Stark shift of 2,3-dihydroselenophene at 50 kV/cm

Treat 2,3-dihydroselenophene (SMILES C1=C[Se]CC1), in one puckered conformation, as a rigid rotor with principal axes a, b and c, ignoring nuclear spin and any torsion or inversion (whose tunnelling can average away a component of a real dipole). Its calculated dipole (B3LYP/def2-SVPD) is 1.51 D along the a axis, 0.48 D along the b axis and 0.11 D along the c axis. With no angular momentum about the field, a state is a function of the field's direction n = (x, y, z) in the frame (a, b, c). In GHz, with its rounded rotational constants, a coupling of 0.5034 per D·kV/cm and L = −i n×∇ on the unit sphere,

H = 6.46 L_x² + 2.94 L_y² + 2.1 L_z² − 38x − 12.1y − 2.8z.

Bound its lowest eigenvalue E, and how well 50 kV/cm orients the dipole. All claims are about this model, not about experiment.

Bounds, including derived ones and any figure marked "at least", are rounded outwards (lower ones down, upper ones up), and the field term's minimum is rounded down. Gaps and percentages come from the printed bounds.

The field term alone gives E ≥ −39.9782. To use the kinetic energy, take Barta's bound E ≥ min Hψ/ψ with ψ = exp(k·n). The linear part of this local energy is (5.04k_x − 38)x + (8.56k_y − 12.1)y + (9.4k_z − 2.8)z, and the rest is −6.46(n×k)_x² − 2.94(n×k)_y² − 2.1(n×k)_z². Cancelling the linear part, with k ≈ (7.54, 1.41, 0.298), proves E ≥ −181, worse than before. The better choice k = (2.2, 0.58, 0.13) has

Hψ/ψ ≈ −26.912x − 7.135y − 1.578z − 0.756x² + 5.359xy + 1.682xz − 10.273y² + 0.974yz − 16.403z².

Add 16.49(x² + y² + z² − 1), which is zero, and complete the squares:

15.73(x + 0.1703y + 0.05344z − 0.8552)² + 5.76(y + 0.0597z − 0.2215)² + 0.02179(z + 0.288)² − 28.282.

Done in exact fractions, this gives E ≥ −28.29.

From above, k = (2.66, 0.68, 0.15) has |⟨n⟩| = coth 2|k| − 1/(2|k|) = 0.8181912, with |k| = 2.749636, and energy (0.8181912/2.749636)(2.52·2.66² + 4.28·0.68² + 4.7·0.15² − 38·2.66 − 12.1·0.68 − 2.8·0.15). Hence E ≤ −26.724.

For a convergent ladder, keep the spherical harmonics up to J, and within the rest replace the field term by its minimum, about −39.9782. That lowers H and leaves only shell J + 1 coupled; higher shells lie above 2.1(J + 2)(J + 3) − 39.9782. At J = 0 the coupled levels solve E = −38²/[3(−34.94 − E)] − 12.1²/[3(−31.42 − E)] − 2.8²/[3(−30.58 − E)], and the bound is the least of all these.

J | lower | Ritz (upper) | gap/|E| | time
0 | −47 | 0 | 175% | 10 ms
1 | −39 | −20 | 71% | 6 ms
2 | −29.6 | −25.6 | 15% | 5 ms
3 | −26.93 | −26.66 | 1.0% | 10 ms
4 | −26.787 | −26.775 | 0.045% | 20 ms
5 | −26.78201 | −26.78169 | 0.0012% | 50 ms
6 | −26.781913 | −26.781906 | 2.6×10⁻⁵% | 20 ms
7 | −26.781911 | −26.781910 | 3.7×10⁻⁶% | 10 ms

So the exponentials miss E by 5.6% from below and 0.22% from above, and the ladder passes them at J = 3 and J = 4. Second-order perturbation theory, −(38²/5.04 + 12.1²/8.56 + 2.8²/9.4)/3 = −101.5, is too low by at least 74. Harmonic libration about the field, with quanta 13.01 and 16.17, gives half their sum less 39.9782, or −25.39, too high by at least 1.3. Taken alone, the dipole along a gives [−25.469, −25.468], the dipole along b gives [−4.2866, −4.2865] and the dipole along c gives [−0.27242, −0.27241]; their sum is too low by at least 3.2.

E is concave in the field, and its slope against the relative field is −√(38² + 12.1² + 2.8²)⟨cos⟩, for the angle between dipole and field. At 49.5 and 50.5 kV/cm it is at least −26.45547 and −27.10873, against at most −26.78191 midway. So (−26.45547 + 26.78191)/0.01 ≤ √(38² + 12.1² + 2.8²)⟨cos⟩ ≤ (−26.78191 + 27.10873)/0.01, and for 2,3-dihydroselenophene ⟨cos⟩ lies in [0.81654, 0.81750]. The last Ritz state has ⟨n⟩ = (0.791, 0.204, 0.045), uncertified, for a dipole along (0.951, 0.303, 0.07). The next eigenvalue of this H, 5.04 above E without a field, lies in [−10.32548, −10.32546] by the last row's matrices, which is 16.4564 to 16.4565 above it.

Gaps and ratios use the printed bounds unless stated. Intermediate decimals and uncertified values are each rounded from full precision. The comparisons with E use the table's best bounds, which are tighter than the worked exponentials'.